Delsarte–Yudin bounds for 114 particles on the sphere S⁵ with the long-range repulsion −r^(3/2)

N = 114 classical particles lie on the unit sphere in ℝ⁶, and r is the chord between two. The energy E sums −r^(3/2) over all 6441 pairs, and E₀ is its minimum.

Bounds are rounded outwards (lower ones down, upper ones up). Gaps come from the printed bounds, and shares of the gap are rounded so that they add up.

With t = x·y = 1 − r²/2, a pair has f(t) = −(2 − 2t)^(3/4). The zonal polynomials of S⁵ are P₁ = t, P₂ = (6t² − 1)/5, P₃ = (8t³ − 3t)/5, P₄ = (80t⁴ − 48t² + 3)/35, P₅ = (24t⁵ − 20t³ + 3t)/7, P₆ = (112t⁶ − 120t⁴ + 30t² − 1)/21, P₇ = (128t⁷ − 168t⁵ + 60t³ − 5t)/15, … By the addition theorem, each structure factor S_k = 1 + (1/57) Σ_pairs P_k(t) is a sum of squares. For h = Σ c_k P_k,
E = 6498 c₀ − 57 h(1) + Σ_pairs (f − h) + 57 Σ_(k≥1) c_k S_k,
so E₀ ≥ 6498 c₀ − 57 h(1) if h ≤ f and c₁, c₂, … ≥ 0.

Where should h touch f? The uniform moments are ⟨t^j⟩ = 0, 1/6, 0, 1/16, 0, 1/32, 0, 7/384, … If S₁ to S_m vanished, a particle's 113 partners would have Σ t^j = 114⟨t^j⟩ − 1 = −1, 18, −1, 49/8, −1, 41/16, −1, 69/64, … up to j = m. Rule m, the Gauss or Radau quadrature for these sums, puts w partners at each root t of a polynomial. As f's derivatives are nonnegative, its Hermite interpolant there is an h ≤ f. Each has c_k ≥ 0, and proves E₀ ≥ 57 Σ w f. The last column is the rule's own 1 + Σ w P_(m+1)(t), which no real configuration can make negative. All entries are calculated from the unrounded t and w.
m | polynomial | t (w) | f(t) | lower bound | S_(m+1)
1 | 113t + 1 | −0.009 (113) | −1.693 | −10905 | −22
2 | (t + 1)(112t − 17) | −1 (15.76), 0.152 (97.24) | −2.828, −1.486 | −10779.8 | −23
3 | 107t² + 5t − 17 | −0.423 (54.45), 0.376 (58.55) | −2.191, −1.181 | −10740.13 | −7.4
4 | (t + 1)(136t² − 24t − 17) | −1 (3.85), −0.276 (63.87), 0.453 (45.27) | −2.828, −2.019, −1.070 | −10734.89 | −7.2
5 | 232t³ + 40t² − 77t − 5 | −0.639 (21.78), −0.064 (59.69), 0.530 (31.53) | −2.436, −1.761, −0.9543 | −10732.645 | −2.0
6 | (t + 1)(960t³ − 8t² − 288t + 1) | −1 (1.04), −0.545 (28.54), 0.003 (55.42), 0.550 (28) | −2.828, −2.331, −1.677, −0.9238 | −10732.365 | −0.15
7 | 1480t⁴ + 1400t³ − 468t² − 420t + 3 | −0.967 (1.34), −0.537 (28.78), 0.007 (55.02), 0.551 (27.86) | −2.794, −2.321, −1.673, −0.9226 | −10732.359 | 5.3
At m = 8, the rule has a root outside (−1, 1). Rule 7 has S₉ = 0.74, S₁₀ = −1.1, S₁₁ = 0.51, S₁₂ = 1.9, S₁₃ = 0.82.

For an explicit h of degree 6, round the nodes to −1, −0.55, −0.55, 0, 0, 0.55, 0.55 (doubled where h is tangent). Calculated unrounded and shown to 7 decimals, f's divided differences are
order 0: −2.8284271, −2.3362605, −2.3362605, −1.6817928, −1.6817928, −0.9240211, −0.9240211
order 1: 1.0937036, 1.1304486, 1.1899413, 1.2613446, 1.3777668, 1.5400351
order 2: 0.0816557, 0.1081684, 0.1298243, 0.2116767, 0.2950333
order 3: 0.0265127, 0.0393744, 0.0744113, 0.1515575
order 4: 0.0128617, 0.0318517, 0.070133
order 5: 0.0122516, 0.0348011
order 6: 0.0145481
h = −2.8284271 + 1.0937036(t + 1) + 0.0816557(t + 1)(t + 0.55) + 0.0265127(t + 1)(t + 0.55)² + 0.0128617(t + 1)(t + 0.55)²t + 0.0122516(t + 1)(t + 0.55)²t² + 0.0145481(t + 1)(t + 0.55)²t²(t − 0.55)
= −1.6817928 + 1.2613446t + 0.1566566t² + 0.0638839t³ + 0.0421908t⁴ + 0.0348011t⁵ + 0.0145481t⁶
= −1.6525919 + 1.2918263 P₁ + 0.1561888 P₂ + 0.058053 P₃ + 0.0252779 P₄ + 0.0101503 P₅ + 0.0027278 P₆.
Here f − h = (t + 1)(t + 0.55)²t²(t − 0.55)² f⁽⁷⁾(ξ)/5040 ≥ 0, h(1) = −0.1083678 and E₀ ≥ −10732.37.

Rule 7 violates S₁₀ ≥ 0. Linear programs go further, with h ≤ f proved in interval arithmetic.
degree | k > 7 held at S_k ≈ 0 | nearest shells t (w) with w ≥ 0.01, uncertified | lower bound | next S_k ≤ −0.002 (k ≤ 24) | seconds
10 | 10 | −0.263 (8.91), 0.024 (50.64), 0.552 (27.53) | −10732.350 | S₁₁ = −0.30 | 0.07
11 | 9, 10, 11 | −0.106 (21.7), 0.056 (36.37), 0.553 (27.32) | −10732.347 | S₁₅ = −0.056 | 0.07
15 | 9, 10, 11, 15 | −0.089 (25.28), 0.064 (32.52), 0.554 (27.28) | −10732.346 | S₂₃ = −0.028 | 0.09
23 | 9, 10, 11, 15, 23 | −0.085 (25.95), 0.066 (31.68), 0.554 (27.27) | −10732.346 | – | 0.1

The best of 111 numerical descents has, numerically, 7 kinds of site, with t from −1 to 0.612. Its verified energy gives −10732.346 ≤ E₀ ≤ −10732.235. Random positions average −10642.56, so the correlation energy (the amount that the upper bound saves) is 89.68. Relative to the correlation energy, the gap is 193% at degree 1, 53% at 2, 8.8% at 3, 3.0% at 4, 0.46% at 5, 0.14% at 6, 0.14% at 7, 0.13% at 10, 0.12% at 11, 0.12% at 15 and 0.12% at 23.

Of the remaining gap of 0.111, Σ (f − h) supplies 45.8% (all shares are uncertified, and from unrounded values). Here the trial's pairs are assigned to the relaxed optimum's nearest shell in t:
r | partners, relaxed | partners, trial | share of gap
0.945 | 27.3 | 27.58 | 31.6%
1.367 | 31.7 | 32.11 | 6.3%
1.473 | 26.0 | 23.16 | 0.1%
1.686 | 1.31 | 7.93 | 0.1%
1.767 | 25.8 | 21.33 | 4.0%
2.000 | 0.97 | 0.89 | 3.7%
The S_k supply 54.2%, with 9.9% from those that the next table leaves out. Forbidding P_k at degree 23 adds the last column to the relative gap. A 0 means zero within the solvers' tolerance.
k | c_k | relaxed S_k | trial S_k | share of gap | loss
1 | 1.29 | 0 | 9.0×10⁻¹¹ | under 0.1% | 4800%
2 | 0.156 | 0 | 2.0×10⁻⁶ | under 0.1% | 159%
5 | 0.0102 | 0 | 0.016 | 8.4% | 2.3%
6 | 0.00269 | 0 | 0.15 | 20.3% | 0.24%
7 | 0 | 0.11 | 0.69 | 0% | 0
8 | 0 | 5.3 | 4.1 | 0% | 0
9 | 9.56×10⁻⁵ | 0 | 0.23 | 1.1% | 6.4×10⁻⁵%
10 | 0.000661 | 0 | 0.42 | 14.5% | 0.014%

No slack term can exceed the gap, so a ground state has S₁ ≤ 0.111/(57c₁) ≤ 0.0016, or |Σx| ≤ 0.43.